Weighted clusters for the spin-1/2 XXZ model on the line graph of the hyperkagome lattice, J = (1, 1, 1), Δ = 1.5

Spins 1/2 sit on the infinite line graph of the hyperkagome lattice (a site on each of its bonds, with two sites joined if those bonds meet). Its 3D cell has twelve sites (A1 to A12), and A7(0,0,−1) is A7 shifted by (0,0,−1) cells. Each cell's 36 bonds form three symmetry classes:
class 1, J₁ = 1: A1–A2, A1–A4, A2–A4, A3–A6, A3–A8, A5–A9, A5–A11, A6–A8, A7–A10, A7–A12, A9–A11, A10–A12 (making triangles)
class 2, J₂ = 1: A1–A3, A1–A7(0,0,−1), A2–A8, A2–A11, A3–A7, A4–A5, A4–A12(0,0,−1), A5–A12(0,−1,−1), A6–A9(−1,0,0), A6–A10, A8–A11(−1,0,0), A9–A10(0,−1,−1) (making chains)
class 3, J₃ = 1: A1–A8, A1–A12(0,0,−1), A2–A3, A2–A5, A3–A10, A4–A7(0,0,−1), A4–A11, A5–A10(0,−1,−1), A6–A7, A6–A11(−1,0,0), A8–A9(−1,0,0), A9–A12(0,−1,−1) (making chains)
H = Σ J (SˣᵢSˣⱼ + SʸᵢSʸⱼ + Δ SᶻᵢSᶻⱼ) counts each bond once, with Δ = 1.5 and ħ = 1. Bound the ground-state energy per site, e.

Bounds are rounded outwards (lower ones down, upper ones up), and a tiny safety margin can shift even round values. Gaps and percentages come from the printed numbers.

Let t₁, t₂, t₃ be the means of ⟨SˣSˣ + SʸSʸ⟩ over each class and z₁, z₂, z₃ those of ⟨SᶻSᶻ⟩ over each class. Then e = t₁ + t₂ + t₃ + 1.5 z₁ + 1.5 z₂ + 1.5 z₃. One bond splits by its total Sᶻ, with levels −0.875, 0.125, 0.375. Term by term, e ≥ −3 × 0.875 = −2.6250.

Any state bounds e from above. These repeat a unit along the given cell vectors, perhaps with commuting or disjoint gates on top, so that interval arithmetic can evaluate them on the infinite lattice.
optimized unit | repeated by | e ≤
twelve unentangled spins | (1,0,0) (0,1,0) (0,0,1) | −0.375 + 10⁻⁶
twelve spins with 36 commuting gates exp(−iθSᶻSᶻ), one a bond, in local axes | (1,0,0) (0,1,0) (0,0,1) | −0.5270
one 12-site cluster | (1,0,0) (0,1,0) (0,0,1) | −0.5195
one 12-site cluster joined by three 4-site gates | (1,0,0) (0,1,0) (0,0,1) | −0.5641

For Anderson's cluster bound, spread one cell's total couplings, 12 for t₁, 12 for t₂, 12 for t₃, 18 for z₁, 18 for z₂ and 18 for z₃, over the matching terms in a cluster, to make an operator W. Averaged over its symmetry copies, ⟨W⟩ = 12e in the ground state, so e ≥ λ/12 for its lowest eigenvalue λ. The weights can be tuned, and other terms added with weights that cancel over equivalent places, since neither changes that average. These are six of 50 clusters tried with tuned weights, each the best trade-off of bound and simplicity in its size range, except V, picked as a weaker contrast:
I, a tetrahedron: A1, A2, A3, A8
II, A1 with its six neighbours: A1, A2, A4, A8, A12(0,0,−1), A3, A7(0,0,−1)
III, a class-1 triangle with its six neighbours: A1, A2, A4, A3, A5, A8, A11, A7(0,0,−1), A12(0,0,−1)
IV, a class-1 triangle with its six neighbours and three further sites: A1, A2, A4, A3, A5, A8, A11, A7(0,0,−1), A12(0,0,−1), A6, A9, A10(0,0,−1)
V, a tetrahedron with eight of its ten neighbours: A1, A2, A3, A8, A5, A10, A9(−1,0,0), A12(0,0,−1), A7, A11, A7(0,0,−1), A11(−1,0,0)
VI, a tetrahedron with its ten neighbours: A1, A2, A3, A8, A4, A6, A5, A10, A9(−1,0,0), A12(0,0,−1), A7, A11, A7(0,0,−1), A11(−1,0,0)

The table has certified lower bounds on e, with the number of free weights in brackets. The gap is from a row's best bound to the best trial state's energy, relative to that energy's magnitude, 0.5641.
cluster | sites | bonds by class | equal weights | tuned weights | added pair terms | added four-site terms | gap | seconds
I | 4 | 2+2+2 | −0.8751 | none free | none free | none free | 55% | <0.1
II | 7 | 5+4+4 | −0.7862 | −0.6588 (8) | −0.6588 (10) | −0.6573 (33) | 17% | 0.4
III | 9 | 6+6+6 | −0.6835 | −0.6402 (2) | none free | −0.6402 (3) | 13% | 0.5
IV | 12 | 12+6+6 | −0.9803 | −0.6402 (4) | −0.6398 (6) | not run | 13% | 2
V | 12 | 6+6+6 | −0.8751 | −0.8751 (6) | −0.8751 (16) | not run | 55% | 0.8
VI | 14 | 10+10+10 | −0.6926 | −0.6337 (12) | −0.6335 (24) | not run | 12% | 10
On VI, tuned weights close 46% of the gap from −0.6926 and added pair terms 0.16%. The 9 sites of III beat the 12 of V by 0.2349.

Number the sites of VI from 1 to 14. Each row's terms share its weight evenly.
for | terms | equal weight | mean in a ground state of that W | tuned weight
t₁ | 1–2, 3–4 | 2.4 | 0.138 | 4
t₁ | 1–5, 2–5, 3–6, 4–6 | 4.8 | −0.296 | 5.62
t₁ | 7–12, 8–11, 9–14, 10–13 | 4.8 | −0.500 | 2.38
t₂ | 1–3, 2–4 | 2.4 | −0.227 | 3.91
t₂ | 1–13, 2–12, 3–11, 4–14 | 4.8 | 0.000 | 3.63
t₂ | 5–7, 5–10, 6–8, 6–9 | 4.8 | 0.000 | 4.46
t₃ | 1–4, 2–3 | 2.4 | −0.227 | 3.91
t₃ | 1–10, 2–7, 3–8, 4–9 | 4.8 | 0.000 | 3.63
t₃ | 5–12, 5–13, 6–11, 6–14 | 4.8 | 0.000 | 4.46
z₁ | 1–2, 3–4 | 3.6 | 0.112 | 5.45
z₁ | 1–5, 2–5, 3–6, 4–6 | 7.2 | −0.177 | 7.96
z₁ | 7–12, 8–11, 9–14, 10–13 | 7.2 | −0.250 | 4.59
z₂ | 1–3, 2–4 | 3.6 | −0.147 | 5.3
z₂ | 1–13, 2–12, 3–11, 4–14 | 7.2 | 0.000 | 5.99
z₂ | 5–7, 5–10, 6–8, 6–9 | 7.2 | 0.000 | 6.71
z₃ | 1–4, 2–3 | 3.6 | −0.147 | 5.3
z₃ | 1–10, 2–7, 3–8, 4–9 | 7.2 | 0.000 | 5.99
z₃ | 5–12, 5–13, 6–11, 6–14 | 7.2 | 0.000 | 6.71
Equal weights let t₁ be −0.500 on 7–12 but 0.138 on the equivalent 1–2. Tuning gives these two terms the weights 0.60 and 2.0, and both means become −0.026 in a mixture of the tuned W's lowest states. For total Sᶻ = 0, 1, 2, 3, 4, W's lowest levels are −7.6039, −7.5240, −7.1503, −6.8258, −4.6583, and no other sector goes below the least of them. With these rounded weights, interval Cholesky factorization proves W ≥ −7.6040, so e ≥ −0.6337.

The best lower bound is the table's entry for VI with added pair terms, whose certificate isn't printed. So −0.6335 ≤ e ≤ −0.5641, which is 0.1891 to 0.2585 below the unentangled state's −0.375. Diagonalizing 12 sites with periods (1,0,0) (0,1,0) (0,0,1) gives an uncertified −0.6300.
uncertified mean | optimum of cluster VI | best trial state | difference × coefficient in e
t₁ | −0.0215 | −0.1277 | −0.1062
t₂ | −0.1616 | −0.0801 | 0.0815
t₃ | −0.1616 | −0.0800 | 0.0816
z₁ | −0.0091 | −0.0767 | −0.1014
z₂ | −0.0917 | −0.0542 | 0.0563
z₃ | −0.0917 | −0.0534 | 0.0575
The last column adds up to 0.0693, which differs from cluster VI's gap of 0.0694 owing to rounding.

Retuning cluster III, without added terms, at other values of Δ gives these bounds, beside some of its uncertified means:
Δ | e ≥ | z₁ | z₂ | z₃
0 | −0.3813 | −0.01 | −0.06 | −0.06
0.5 | −0.4588 | −0.02 | −0.07 | −0.07
1 | −0.5461 | −0.02 | −0.08 | −0.08
2 | −0.7396 | −0.02 | −0.09 | −0.09
2.5 | −0.8432 | −0.01 | −0.10 | −0.10
3.5 | −1.0599 | −0.01 | −0.10 | −0.10
Used as a trial state at another Δ, the original ground state has energy e + (z₁ + z₂ + z₃)(Δ − 1.5), which can't be below that row's bound. Since e ≤ −0.5641, Δ = 3.5 gives z₁ + z₂ + z₃ ≥ (−1.0599 + 0.5641)/2 ≥ −0.248 and Δ = 0 gives z₁ + z₂ + z₃ ≤ (−0.3813 + 0.5641)/(−1.5) ≤ −0.121.